Whole electrons as constraints: HCB⁻ as the B–C bond stretches, (7e, 7o)

The model geometry is linear, with these bond lengths in Å: B–C 1.33; C–H 1.08. From there B–C is set to r = 1.33, 2.7, 3.3 and 4.3 Å, the pieces moving rigidly. At each point H is the Coulomb Hamiltonian of 7 electrons in the 7 active orbitals of a ²B₁ CASSCF/def2-SVP solution, with 3 inner orbitals (3 a₁) kept full. The orbitals are instead those of ²A₁ at 1.33 Å. This finite model is defined by its integrals in double precision, and its lower bounds say nothing about the continuum.

The active orbitals are rotated to diagonalize their Löwdin population on one side of the bond, A (B), assigned to A if that exceeds ½, and made natural within each side. At 4.3 Å, A has orbitals 1, 2, 3 and 4 of these (C2v labels):
1 (a₁): B 2sσ
2 (b₂): B 2pπ
3 (a₁): B 2pσ
4 (b₁): B 2pπ
5 (a₁): σ on C; C 2s 59%, C 2p 37%
6 (b₁): C 2pπ
7 (b₂): C 2pπ

E(r) is H's lowest doublet eigenvalue, in millihartree (mEh) from −63.000 hartree, and the stretching energy is E(4.3 Å) − E(1.33 Å). Do the density-matrix lower bounds share out fractions of an electron, and what does it buy to forbid that?

Energy bounds are rounded outwards (lower ones down, upper ones up). The gaps and percentages that follow come from the printed numbers.

⟨H⟩ is linear in the one- and two-electron density matrices (the moments), so its minimum under conditions that every state obeys is a lower bound, here certified in interval arithmetic. The minimizing moments are called the optimum. With annihilators a, occupations n = a†a and their total N, ⟨B†B⟩ ≥ 0 for any linear combination B of monomials aa (D), a†a† (Q) or a†a (G). For aaa (T1) or a†aa (T2), the three-electron terms cancel in ⟨B†B + BB†⟩ ≥ 0. With S_z = S = 1/2, the sum rules are ⟨X(N↑ − 4)⟩ = ⟨X(N↓ − 3)⟩ = ⟨XS₊⟩ = 0 for X = 1 or a†a.

A count K, meaning a sum of occupations with integer coefficients, has integer eigenvalues, so ⟨(K − j)(K − j − 1)⟩ ≥ 0 for every whole j. This cut is linear in the moments. It says that if ⟨K⟩ has the fractional part f, then K's variance is at least f(1 − f), where G only asks for 0.

Full CI gives a numerically exact trial state Ψ, and a stretching energy of 236.868 mEh. Each lower bound below is followed by its gap to the trial energy, as a share of that. N_A counts the active electrons on A, and is listed by its mean and variance (rounded and uncertified). A ! marks a variance that no state could have.
r | E ≤ | N_A in Ψ | E ≥ by DQG | its N_A | E ≥ by DQG+T1+T2 | its N_A
1.33 Å | −0.047 | 3.697, 0.822 | −8.40 (3.5%) | 3.704, 0.779 | −0.705 (0.28%) | 3.698, 0.814
2.7 Å | 191.57 | 3.516, 0.291 | 164.9 (11%) | 3.529, 0.214 ! | 189.41 (0.91%) | 3.520, 0.279
3.3 Å | 219.807 | 3.384, 0.242 | 195.7 (10%) | 3.435, 0.156 ! | 218.538 (0.54%) | 3.390, 0.231 !
4.3 Å | 236.821 | 3.015, 0.015 | 208.4 (12%) | 3.246, 0.009 ! | 228.95 (3.3%) | 3.196, 0.019 !
So at 4.3 Å, DQG and DQG+T1+T2 share the charge between the sides as no state or mixture of states could.

At 4.3 Å, Ψ has the leading weights |2100211⟩ 0.928, |0102211⟩ 0.029, |0120211⟩ 0.025, |2110111⟩ 0.014 (digits are occupations), and the mean occupations 1.89, 1.00, 0.07, 0.06, 1.99, 1.00, 1.00. The DQG optimum has 1.81, 0.96, 0.12, 0.35, 1.97, 0.89, 0.90. A search over coefficients 0 and ±1 now adds, at first one at a time, cuts that are violated by over 0.001 (n with no arrow counts both spins). Each line describes the optimum under the cuts above it, only the first few are shown, and a sum marked ≈ was taken before rounding. From DQG, each line's cut is the best of up to six tried, except an opening one for N_A.

From DQG, where E ≥ 208.4:
K = N_A = n₁ + n₂ + n₃ + n₄ has the mean 1.812 + 0.960 + 0.121 + 0.353 ≈ 3.246 and, from its terms' variances and covariances, the variance 0.334 + 0.042 + 0.198 + 0.295 + 2(0.029 − 0.175 − 0.201 + 0.004 − 0.075 − 0.013) ≈ 0.009, below 0.246×0.754 = 0.185 (in Ψ, 3.015 and 0.015). Imposing ⟨(K − 3)(K − 4)⟩ ≥ 0 gives E ≥ 226.94, with 65% of the gap closed.
K = n₁↓ + n₂↑ + n₃↑ + n₄↑ + n₅↑ + n₆↑ + n₇↑ − n₁↑ − n₂↓ − n₃↓ − n₄↓ − n₅↓ has the mean 1.411 and the variance 0.152, below 0.411×0.589 = 0.242 (in Ψ, 1.335 and 0.233). Imposing ⟨(K − 1)(K − 2)⟩ ≥ 0 gives E ≥ 227.20, with 66% of the gap closed so far.
K = n₁↑ + n₃↑ + n₄↓ + n₅↑ + n₆ − n₁↓ − n₃↓ − n₅↓ has the mean 1.110 and the variance 0.058, below 0.110×0.890 = 0.098 (in Ψ, 1.028 and 0.041). Imposing ⟨(K − 1)(K − 2)⟩ ≥ 0 gives E ≥ 227.26, with 66% of the gap closed so far.
K = n₁ + n₃ + n₄ − n₆ − n₇ has the mean 0.121 and the variance 0.079, below 0.121×0.879 = 0.106 (in Ψ, 0.015 and 0.016). Imposing ⟨K(K − 1)⟩ ≥ 0 gives E ≥ 227.34, with 67% of the gap closed so far.
K = n₆ + n₇ − n₁↓ has the mean 1.089 and the variance 0.061, below 0.089×0.911 = 0.081 (in Ψ, 1.054 and 0.053). Imposing ⟨(K − 1)(K − 2)⟩ ≥ 0 gives E ≥ 227.54, with 67% of the gap closed so far.

From DQG+T1+T2, where E ≥ 228.95:
K = N_A = n₁ + n₂ + n₃ + n₄ has the mean 3.196 and the variance 0.019, below 0.196×0.804 = 0.158 (in Ψ, 3.015 and 0.015). Imposing ⟨(K − 3)(K − 4)⟩ ≥ 0 gives E ≥ 236.295, with 93% of the gap closed.

At 2.7 Å, the orbitals are 1 [B 2sσ, a₁], 2 [B 2pπ, b₂], 3 [B 2pσ, a₁], 4 [B 2pπ, b₁], 5 [σ on C, a₁], 6 [C 2pπ, b₂] and 7 [C 2pπ, b₁], with the first 4 on A. Ψ has the leading weights |2100211⟩ 0.456, |2110111⟩ 0.437, |2200201⟩ 0.018, |0102211⟩ 0.016, and the mean occupations 1.92, 1.00, 0.51, 0.08, 1.50, 1.00, 0.98. The DQG optimum has 1.82, 0.90, 0.50, 0.31, 1.51, 0.99, 0.98.

From DQG, where E ≥ 164.9:
K = N_A = n₁ + n₂ + n₃ + n₄ has the mean 1.817 + 0.901 + 0.500 + 0.312 ≈ 3.529 and, from its terms' variances and covariances, the variance 0.320 + 0.134 + 0.297 + 0.307 + 2(−0.030 − 0.083 − 0.231 − 0.016 − 0.062 + 0.000) ≈ 0.214, below 0.529×0.471 = 0.249 (in Ψ, 3.516 and 0.291). Imposing ⟨(K − 3)(K − 4)⟩ ≥ 0 gives E ≥ 166.0, with 4.1% of the gap closed.
K = n₁↑ + n₂ + n₆ has the mean 2.811 and the variance 0.084, below 0.811×0.189 = 0.153 (in Ψ, 2.963 and 0.040). Imposing ⟨(K − 2)(K − 3)⟩ ≥ 0 gives E ≥ 166.3, with 5.2% of the gap closed so far.
K = n₁↓ + n₆↓ − n₁↑ has the mean 0.271 and the variance 0.167, below 0.271×0.729 = 0.198 (in Ψ, 0.224 and 0.177). Imposing ⟨K(K − 1)⟩ ≥ 0 gives E ≥ 166.4, with 5.6% of the gap closed so far.
K = n₁↓ + n₇↓ − n₁↑ has the mean 0.192 and the variance 0.116, below 0.192×0.808 = 0.155 (in Ψ, 0.136 and 0.121). Imposing ⟨K(K − 1)⟩ ≥ 0 gives E ≥ 166.6, with 6.4% of the gap closed so far.

The lower bounds after up to 54 such cuts each (at most 12 a round), with the share of each gap that the cut for N_A alone closes, and that all of them close (– if the search found none violated by over 0.001 at the start, or there was no gap):
r | DQG and cuts | N_A alone | all cuts | DQG+T1+T2 and cuts | N_A alone | all cuts
1.33 Å | −8.30 (3.5%) | – | 1.2% | −0.705 (0.28%) | – | –
2.7 Å | 166.9 (10%) | 4.1% (E ≥ 166.0) | 7.5% | 189.41 (0.91%) | – | –
3.3 Å | 204.00 (6.7%) | 32% (E ≥ 203.40) | 34% | 218.649 (0.49%) | 8.7% (E ≥ 218.649) | 8.7%
4.3 Å | 227.69 (3.9%) | 65% (E ≥ 226.94) | 68% | 236.295 (0.22%) | 93% (E ≥ 236.295) | 93%

At 4.3 Å, DQG with cuts (22 s, the whole search included) is still looser than DQG+T1+T2 without (4.6 s). In this orbital space the stretching energy is at least 208.4 − (−0.047) = 208.447 mEh by DQG, and at least 236.295 − (−0.047) = 236.342 by DQG+T1+T2 and cuts.